Counting the levels of FB¹³⁺ under −8 at R = 2

An electron in ℝ³ has H = −½Δ − 9/r_A − 5/r_B in atomic units, with A and B fixed 2 apart. How many states, not counting spin, lie below E = −8?

Intervals for energies are rounded outwards (lower ends down, upper ends up). The percentage comes from the printed numbers.

The united atom, of charge 14, has n < 7/2 there, or 1 + 4 + 9 = 14 states. The classical phase space holds 8.85. None of this is a proof.

With ξ = (r_A+r_B)/2, η = (r_B−r_A)/2 and axial angular momentum ±m, 2r_Ar_B(H + 8) splits into
X = −∂(ξ²−1)∂ + m²/(ξ²−1) + 16(ξ²−1) − 28ξ and Y = −∂(1−η²)∂ + m²/(1−η²) + 16(1−η²) − 8η.
Its positive prefactor keeps the number of negative directions, so each pair of eigenvalues with αᵢ + βⱼ < 0 is one level under −8, whose united-atom name has l = j+m and n = i+l+1. On Laguerre and Legendre series X and Y are diagonal plus squares. Dropping all squares gives αᵢ ≥ 8(2i+m+1) − m²/4 − 36.75 and βⱼ ≥ l(l+1) − 8. Keeping the squares among the first N and L coefficients raises these floors, and setting the other coefficients to zero gives ceilings. That brackets the number of levels at each m:
N | L | m=0 | m=1 | m≥2 | states | time
0 | 0 | 0–13 | 0–7 | 0–4 | 0–35 | 1 ms
2 | 3 | 4–10 | 1–5 | 0–1 | 6–22 | 5 ms
3 | 5 | 5–7 | 1–2 | 0 | 7–11 | 6 ms
4 | 7 | 5 | 1 | 0 | 7 | 7 ms

Here are the eigenvalues, each certified to a unit in its last place, and the last β with which each α has a negative sum. All of them grow with m, so the first empty m ends the list.
m = 0: α = −22.974, −9.547, 7.913, …; β = 0.000, 13.091, 14.130, 21.406, 28.629, …. −22.974 pairs up to 21.406 (1sσ to 4fσ); −9.547 pairs up to 0.000 (2sσ).
m = 1: α = −17.49, −1.75, …; β = 8.00, 17.62, …. −17.49 pairs up to 8.00 (2pπ).
m = 2: α = −11.7, …; β = 16.0, …. No sum is negative.
That makes exactly 5 + 2×(1) = 7 states.

Compared with the united atom, 4fσ has sunk below −8 while 3sσ, 3pσ, 3pπ, 3dπ and 3dδ have risen above −8. The last level in is 4fσ, in [−8.750, −8.749], and the first out is 3dπ, in [−7.955, −7.954]. Phase space was 26% too high.

At R = 1, X's last terms become 4(ξ²−1) − 14ξ, and Y's 4(1−η²) − 4η.
m = 0: α = −13.630, −7.324, 2.276, …; β = 0.000, 5.119, 8.223, 14.163, …. −13.630 pairs up to 8.223 (1sσ to 3dσ); −7.324 pairs up to 5.119 (2sσ, 3pσ).
m = 1: α = −12.0, −3.4, …; β = 4.1, 8.7, 14.3, …. −12.0 pairs up to 8.7 (2pπ, 3dπ).
m = 2: α = −9.9, 0.4, …; β = 8.9, 14.7, …. −9.9 pairs up to 8.9 (3dδ).
m = 3: α = −7.6, …; β = 15.3, …. No sum is negative.
That makes exactly 5 + 2×(2 + 1) = 11 states. From R = 2, the list gains 3dδ, 3dπ and 3pσ but loses 4fσ.

At R = 4, X's last terms become 64(ξ²−1) − 56ξ, and Y's 64(1−η²) − 16η.
m = 0: α = −42.715, −13.557, 19.711, …; β = 0.000, 29.840, 29.845, 53.893, …. −42.715 pairs up to 29.845 (1sσ to 3dσ); −13.557 pairs up to 0.000 (2sσ).
m = 1: α = −29.2, 2.1, …; β = 16.0, 43.4, …. −29.2 pairs up to 16.0 (2pπ).
m = 2: α = −15.6, …; β = 32.0, …. No sum is negative.
That makes exactly 4 + 2×(1) = 6 states. From R = 2, the list loses 4fσ.